An organic radical with 23 nuclei, in a field

An electron spin 1/2 has H = 200 Sᶻ + Σ A S·I (model values, MHz) with 3 × ¹H (I = 1/2, A = 40), 6 × ¹⁹F (I = 1/2, A = 1), 4 × ¹H (I = 1/2, A = −8), 1 × ¹H (I = 1/2, A = −12), 6 × ¹H (I = 1/2, A = −24) and 3 × ¹H (I = 1/2, A = −50). Bound the lowest energy E at M = Sᶻ + Σ Iᶻ = −7, 0 and 4.

Bounds are rounded outwards (lower ones down, upper ones up), and the pieces' minima and the coefficients in Hψ/ψ are rounded down. Gains and percentages come from the printed bounds.

A star of bonds has no sign problem, so by Perron–Frobenius each group's total spin K is maximal in the lowest state, K = (3/2, 3, 2, 1/2, 3, 3/2). Give each a piece A S·K + βSᶻ − μm, with m = Sᶻ + Kᶻ. These sum to H − μM if Σβ = 200 + 5μ, and then E ≥ μM + the sum of their minima. Their lower Breit–Rabi levels are −A/4 − μm − ½√(A²(K+½)² + 2Aβm + β²), or AK/2 ± β/2 − μm in the stretched states m = ±(K+½). With μ = 0, β = (194, 6, 0, 0, 0, 0) gives E ≥ −132.021 − 4.673 − 8.000 − 3.000 − 36.000 − 37.500 = −221.194 at every M.

Barta's bound is E ≥ min Hψ/ψ for any ψ > 0, with the off-diagonal elements made negative. View a group as 2K qubits with n up, and take ψ = Π zⁿ. To the diagonal energy, flip-flops add −Σ|A|z(2K − n)/2 with the electron up, and −Σ|A|n/(2z) with it down.

M = −7. The basis state Sᶻ = −1/2, Kᶻ = (3/2, −1, −2, −1/2, −3, −3/2) gives E ≤ −(200 + 40×3/2 − 1×1 + 8×2 + 12×1/2 + 24×3 + 50×3/2)/2 = −214. With μ = −0.58 the minima are:
  A = 40, β = 195.4, at m = 1: −10 + 0.58 − ½√(80² + 15632 + 195.4²) ≥ −132.112
  A = 1, β = 11.6, at m = −5/2: −0.25 − 1.45 − ½√(3.5² − 58 + 11.6²) ≥ −6.412
  A = −8, β = −2.6, at m = −5/2 (stretched): −8 + 1.3 − 1.45 ≥ −8.150
  A = −12, β = −1.1, at m = −1 (stretched): −3 + 0.55 − 0.58 ≥ −3.030
  A = −24, β = −3.9, at m = −5/2: 6 − 1.45 − ½√(84² − 468 + 3.9²) ≥ −36.081
  A = −50, β = −2.3, at m = −1: 12.5 − 0.58 − ½√(100² − 230 + 2.3²) ≥ −37.516
So E ≥ −132.112 − 6.412 − 8.150 − 3.030 − 36.081 − 37.516 + 4.06 = −219.241. With z = (3.6, 1.7, 0.84, 0.88, 0.94, 0.97), Hψ/ψ is at least:
  electron up, Σn = 4: −227.25 + 92n₁ + 1.35n₂ − 0.64n₃ − 0.72n₄ − 0.72n₅ − 0.75n₆, least at (0, 0, 0, 1, 0, 3): −230.22
  electron down, Σn = 5: −153 − 25.556n₁ − 0.795n₂ − 0.762n₃ − 0.819n₄ − 0.766n₅ − 0.774n₆, least at (3, 1, 0, 1, 0, 0): −231.282
So E ≥ −231.282 by Barta. Diagonalizing 286 states certifies [−217.5877, −217.5876], with ⟨Kᶻ⟩ ≈ (1.47, −1.00, −2.00, −0.50, −2.99, −1.49).

M = 0. The basis state Sᶻ = −1/2, Kᶻ = (3/2, 3, 1, −1/2, −3, −3/2) gives E ≤ −(200 + 40×3/2 + 1×3 − 8×1 + 12×1/2 + 24×3 + 50×3/2)/2 = −204. With μ = 3.6 the minima are:
  A = 40, β = 111.1, at m = 1: −10 − 3.6 − ½√(80² + 8888 + 111.1²) ≥ −96.714
  A = 1, β = 3, at m = 5/2: −0.25 − 9 − ½√(3.5² + 15 + 3²) ≥ −12.261
  A = −8, β = 40.6, at m = 1/2: 2 − 1.8 − ½√(20² − 324.8 + 40.6²) ≥ −20.558
  A = −12, β = 12.6, at m = −1 (stretched): −3 − 6.3 + 3.6 ≥ −5.700
  A = −24, β = 34.5, at m = −7/2 (stretched): −36 − 17.25 + 12.6 ≥ −40.650
  A = −50, β = 16.2, at m = −1: 12.5 + 3.6 − ½√(100² + 1620 + 16.2²) ≥ −38.404
So E ≥ −96.714 − 12.261 − 20.558 − 5.700 − 40.650 − 38.404 = −214.287. With z = (3, 4.7, 2.3, 1.6, 1.2, 1.1), Hψ/ψ is at least:
  electron up, Σn = 11: −256.4 + 80n₁ + 2.85n₂ + 5.2n₃ + 3.6n₄ + 2.4n₅ + 2.5n₆, least at (0, 2, 0, 0, 6, 3): −228.8
  electron down, Σn = 12: −153 − 26.667n₁ − 0.607n₂ + 2.26n₃ + 2.25n₄ + 2n₅ + 2.272n₆, least at (3, 6, 0, 0, 3, 0): −230.643
So E ≥ −230.643 by Barta. Diagonalizing 1668 states certifies [−208.394, −208.393], with ⟨Kᶻ⟩ ≈ (1.46, 3.00, 0.90, −0.46, −2.93, −1.47).

M = 4. The basis state Sᶻ = −1/2, Kᶻ = (3/2, 3, 2, 1/2, −1, −3/2) gives E ≤ −(200 + 40×3/2 + 1×3 − 8×2 − 12×1/2 + 24×1 + 50×3/2)/2 = −170. With μ = 6 the minima are:
  A = 40, β = 72, at m = 1: −10 − 6 − ½√(80² + 5760 + 72²) ≥ −81.849
  A = 1, β = 3, at m = 5/2: −0.25 − 15 − ½√(3.5² + 15 + 3²) ≥ −18.261
  A = −8, β = 38, at m = 3/2: 2 − 9 − ½√(20² − 912 + 38²) ≥ −22.265
  A = −12, β = 20, at m = 0: 3 − ½√(12² + 20²) ≥ −8.662
  A = −24, β = 67, at m = −5/2: 6 + 15 − ½√(84² + 8040 + 67²) ≥ −48.974
  A = −50, β = 30, at m = −2 (stretched): −37.5 − 15 + 12 ≥ −40.500
So E ≥ −81.849 − 18.261 − 22.265 − 8.662 − 48.974 − 40.500 + 24 = −196.511. With z = (2.37, 22.5, 3.94, 2.96, 1.98, 1.31), Hψ/ψ is at least:
  electron up, Σn = 15: −378.31 + 67.4n₁ + 11.75n₂ + 11.76n₃ + 11.76n₄ + 11.76n₅ + 7.75n₆, least at (0, 6, 4, 1, 1, 3): −214
  electron down, Σn = 16: −153 − 28.439n₁ − 0.523n₂ + 2.984n₃ + 3.972n₄ + 5.939n₅ + 5.916n₆, least at (3, 6, 4, 1, 0, 2): −213.715
So E ≥ −214 by Barta. Diagonalizing 972 states certifies [−182.55, −182.54], with ⟨Kᶻ⟩ ≈ (1.40, 3.00, 1.91, 0.42, −1.07, −1.22).

Each bound's distance from the upper end of E's enclosure, relative to that end's gain below the basis state. The last two bounds optimize a log ψ that is quadratic in the n's:
M | gain | pieces | Barta | quadratic, lower | quadratic, upper
−7 | 3.5876 | 46% | 382% | −218.08 (14%) | −217.5870 (0.017%)
0 | 4.393 | 134% | 506% | −210.41 (46%) | −208.350 (0.98%)
4 | 12.54 | 111% | 251% | −186.76 (34%) | −182.42 (0.96%)